Ising model on the ABC-stacked triangular lattice: how to share the energy among clusters

The infinite ABC-stacked triangular lattice consists of the integer points (x, y, z) with x − y ≡ z mod 3, with metric R² = x² + xy + y² + 4z². Each site has a spin σ = ±1, and H = Σ J σᵢσⱼ − Σ h σᵢ, counting each pair once, with couplings labelled by symmetry class.

class | R² | example | pairs per site
1 | 3 | (0,0,0) to (1,1,0) | 3
2 | 5 | (0,0,0) to (1,0,1) | 3
3 | 8 | (0,0,0) to (0,2,1) | 3
4 | 9 | (0,0,0) to (3,0,0) | 3

Bound the ground-state energy per site, E₀, for (J₁, J₂, J₃, J₄, h) = (3, 1, 1, 1, 13), (5, 1, 2, 2, 23) and (12, 8, 2, 2, 23).

With spatial averages M = ⟨σ⟩ and C = ⟨σᵢσⱼ⟩, the energy per site is E = 3J₁C₁ + 3J₂C₂ + 3J₃C₃ + 3J₄C₄ − hM. If a cluster's energy ε averages to E over its symmetry images, then E₀ ≥ min ε. Equal shares divide each coefficient by the number of such terms in the cluster. Optimized shares, from a linear program, move weight between terms that are congruent under the lattice's symmetries. Consistent marginals also allow differences of congruent products that are not in H, which average to zero too. Every bound is checked exactly on all states. The clusters need not be nested, and a site's letter also stands for its value.

sites | cluster | terms in M, C₁, C₂, C₃, C₄ | states up to symmetry
7 | a (1,−2,0), b (2,−1,0), c (0,0,0), d (3,0,0), e (1,1,0), f (−1,2,0), g (1,0,1) | 7, 9, 3, 3, 3 | 40
8 | a (2,−1,0), b (0,0,0), c (3,0,0), d (1,1,0), e (0,−1,1), f (−2,0,1), g (1,0,1), k (−1,1,1) | 8, 10, 5, 4, 2 | 88
10 | a (2,−1,0), b (0,0,0), c (3,0,0), d (1,1,0), e (−1,2,0), f (2,2,0), g (0,3,0), k (1,0,1), l (2,1,1), m (0,2,1) | 10, 15, 9, 6, 6 | 208
13 | a (2,0,−1), b (0,1,−1), c (1,2,−1), d (2,−1,0), e (0,0,0), f (3,0,0), g (1,1,0), k (−1,2,0), l (2,2,0), m (0,3,0), o (1,0,1), p (2,1,1), r (0,2,1) | 13, 18, 18, 12, 6 | 828

The 7-site cluster can be checked by hand. The table below lists its states up to symmetry, with their sums of the terms in M, C₁, C₂, C₃, C₄, and their energies.
For (3, 1, 1, 1, 13), equal shares for (M, C₁, C₂, C₃, C₄) are (−13/7, 1, 1, 1, 1), which gives ε₁ ≥ −55/7. Adding −(159/182)g + (179/364)(a + d + f) − (73/364)(b + c + e) − (35/104)(ab + ac + bd + cf + de + ef) + (35/52)(bc + be + ce), which averages to 0, gives ε₁′ ≥ −88/13.
For (5, 1, 2, 2, 23), equal shares are (−23/7, 5/3, 1, 2, 2), which gives ε₂ ≥ −121/7. Adding −(3/2)g + (11/28)(a + d + f) + (3/28)(b + c + e) − (97/168)(ab + ac + bd + cf + de + ef) + (97/84)(bc + be + ce), which averages to 0, gives ε₂′ ≥ −89/7.
For (12, 8, 2, 2, 23), equal shares are (−23/7, 4, 8, 2, 2), which gives ε₃ ≥ −275/7. Adding −(12/7)g + (16/7)(a + d + f) − (12/7)(b + c + e) − 2(ab + ac + bd + cf + de + ef) + 4(bc + be + ce), which averages to 0, gives ε₃′ ≥ −19.

abcdefg | sums of its terms | 7ε₁ | 26ε₁′ | 21ε₂ | 14ε₂′ | 7ε₃ | ε₃′
+++++++ | 7, 9, 3, 3, 3 | 35 | 130 | 147 | 98 | 343 | 49
++++++− | 5, 9, −3, −3, 3 | −23 | −40 | −93 | −20 | −31 | −1
+++++−+ | 5, 5, 3, 1, 1 | 5 | 28 | −23 | 6 | 221 | 35
+++++−− | 3, 5, −3, −1, 1 | −25 | −38 | −95 | 0 | −97 | −7
++++−++ | 5, 1, 1, 3, 1 | −23 | −110 | −121 | −116 | 25 | −1
++++−+− | 3, 1, −1, −3, 1 | −53 | −176 | −277 | −178 | −125 | −19
++++−−+ | 3, 1, 1, 1, −1 | −25 | −143 | −151 | −147 | 15 | −7
++++−−− | 1, 1, −1, −1, −1 | −27 | −105 | −139 | −97 | −79 | −17
+++−+−+ | 3, 1, 3, −1, −1 | −25 | −74 | −193 | −86 | 99 | 21
+++−+−− | 1, 1, −3, 1, −1 | −27 | −36 | −97 | 20 | −163 | −13
+++−−−+ | 1, 1, 1, −1, −3 | −27 | −176 | −181 | −178 | 5 | −13
+++−−−− | −1, 1, −1, 1, −3 | −1 | −34 | −1 | −16 | −33 | −15
++−+−++ | 3, −3, −1, 3, −1 | −53 | −176 | −249 | −172 | −181 | −19
++−+−+− | 1, −3, 1, −3, −1 | −55 | −138 | −321 | −178 | −107 | −5
++−+−−+ | 1, 1, −1, 1, −3 | −27 | −140 | −139 | −142 | −79 | −17
++−+−−− | −1, 1, 1, −1, −3 | −1 | 2 | −43 | −36 | 51 | 5
++−−+++ | 3, −3, 1, 1, 3 | −25 | −108 | −123 | −96 | −41 | −7
++−−++− | 1, −3, −1, −1, 3 | −27 | −70 | −111 | −46 | −135 | −17
++−−+−+ | 1, −3, 1, −1, 1 | −27 | −141 | −153 | −127 | −51 | −13
++−−+−− | −1, −3, −1, 1, 1 | −1 | 1 | 27 | 35 | −89 | −15
++−−−++ | 1, −3, −1, 1, 1 | −27 | −105 | −111 | −91 | −135 | −17
++−−−+− | −1, −3, 1, −1, 1 | −1 | 37 | −15 | 15 | −5 | 5
++−−−−+ | −1, 1, −1, −1, −1 | −1 | −69 | −1 | −61 | −33 | −15
++−−−−− | −3, 1, 1, 1, −1 | 53 | 177 | 263 | 157 | 153 | 15
+−−+−++ | 1, −3, −3, 3, −3 | −55 | −68 | −237 | −70 | −275 | −5
+−−+−+− | −1, −3, 3, −3, −3 | −29 | 74 | −225 | −20 | 23 | 41
+−−+−−+ | −1, 1, −3, 1, −1 | −1 | 72 | 41 | 72 | −117 | 5
+−−+−−− | −3, 1, 3, −1, −1 | 53 | 318 | 221 | 234 | 237 | 59
+−−−+−+ | −1, −3, −1, −1, 3 | −1 | −34 | 27 | −10 | −89 | −15
+−−−+−− | −3, −3, 1, 1, 3 | 53 | 212 | 291 | 208 | 97 | 15
+−−−−−+ | −3, 5, −3, −1, 1 | 53 | 212 | 319 | 214 | 41 | 15
+−−−−−− | −5, 5, 3, 1, 1 | 135 | 562 | 667 | 488 | 451 | 77
−++−+−+ | 1, −3, 3, −3, −3 | −55 | −176 | −363 | −178 | −23 | 7
−++−+−− | −1, −3, −3, 3, −3 | −29 | −34 | −99 | 40 | −229 | −19
−++−−−+ | −1, −3, 1, −3, −1 | −29 | −174 | −183 | −158 | −61 | −19
−++−−−− | −3, −3, −1, 3, −1 | 25 | 72 | 165 | 116 | −43 | −13
−+−−−−+ | −3, 1, −1, −3, 1 | 25 | 2 | 137 | 20 | 13 | −13
−+−−−−− | −5, 1, 1, 3, 1 | 107 | 352 | 569 | 350 | 255 | 25
−−−−−−+ | −5, 9, −3, −3, 3 | 107 | 352 | 597 | 356 | 199 | 25
−−−−−−− | −7, 9, 3, 3, 3 | 217 | 806 | 1113 | 742 | 665 | 95

For (3, 1, 1, 1, 13), take σ = −1 only where 7x + 2y − z ≡ 0, 6 mod 18 (6-site cell). Its moments (M, C₁, C₂, C₃, C₄) are (1/3, −1/9, 1/9, −1/3, −1/9), so E₀ ≤ −19/3. The table gives a lowest state of each cluster under equal shares, and its lower bounds. Gaps, in brackets, are relative to the ordering energy (a uniformly random configuration’s energy minus this one’s), 19/3. An entry “same” repeats the bound to its left.

sites | lowest state | equal | optimized | marginals
7 | ++−+−+− | −55/7 (24%) | −88/13 (6.9%) | same
8 | +−++++−+ | −19/2 (50%) | −75/11 (7.7%) | −88/13 (6.9%)
10 | ++−−−++++− | −109/15 (15%) | −19/3 | same
13 | ++−+−+−+−++−+ | −23/3 (21%) | −19/3 | same

So E₀ = −19/3. On 7 sites equal shares pick ++−+−+−, which, averaged over the cluster's symmetries, gives ⟨a⟩ = 1 but ⟨g⟩ = −1, although these are congruent. On 8 sites optimized shares still allow +++−−+−+ (4/11), ++−++−++ (3/22), ++−+−++− (1/11), ++−−−−++ (2/11), +−++++−+ (3/22) and +−++−++− (1/11), which give ⟨adg⟩ = −1/11 but ⟨abg⟩ = 3/11.

For (5, 1, 2, 2, 23), take σ = −1 only where x + z ≡ 0 mod 2 (2-site cell). Its moments are (0, −1/3, 1/3, −1, −1/3), so E₀ ≤ −12. Gaps, in brackets, are relative to the ordering energy, 12.

sites | lowest state | equal | optimized | marginals
7 | −++−+−+ | −121/7 (44%) | −89/7 (6.0%) | same
8 | +−++++−+ | −163/10 (36%) | −141/11 (6.8%) | −89/7 (6.0%)
10 | ++−+−+++−− | −199/15 (11%) | −12 | same
13 | ++−+−+−+−++−+ | −545/39 (16%) | −12 | same

So E₀ = −12. On 7 sites equal shares pick −++−+−+, which gives ⟨bc⟩ = 1 but ⟨ab⟩ = −1.

For (12, 8, 2, 2, 23), take σ = −1 only where 4x + y − z ≡ 0, 1, 2, 6 mod 10 (10-site cell). Its moments are (1/5, −1/5, −1/5, 1/5, −1/5), so E₀ ≤ −83/5. Gaps, in brackets, are relative to the ordering energy, 83/5.

sites | lowest state | equal | optimized | marginals
7 | +−−+−++ | −275/7 (137%) | −19 (14%) | same
8 | +−++++−+ | −247/10 (49%) | −19 (14%) | same
10 | +++−−−+−++ | −103/5 (24%) | −53/3 (6.4%) | −321/19 (1.8%)
13 | ++−++−−−++−++ | −277/13 (28%) | −139/8 (4.7%) | −321/19 (1.8%)

So −321/19 ≤ E₀ ≤ −83/5. On 10 sites optimized shares still allow +++−+−−−++ (1/9), +++−−−+−++ (2/9), ++−+−+−−−+ (2/9), ++−+−−−−++ (1/9), ++−−−+++++ (1/9) and +−+++−−−−+ (2/9), which give ⟨ace⟩ = 1/9 but ⟨abf⟩ = −5/27.

The linear programs for the two largest clusters took 0.1 s on 10 sites and 0.4 s on 13 sites.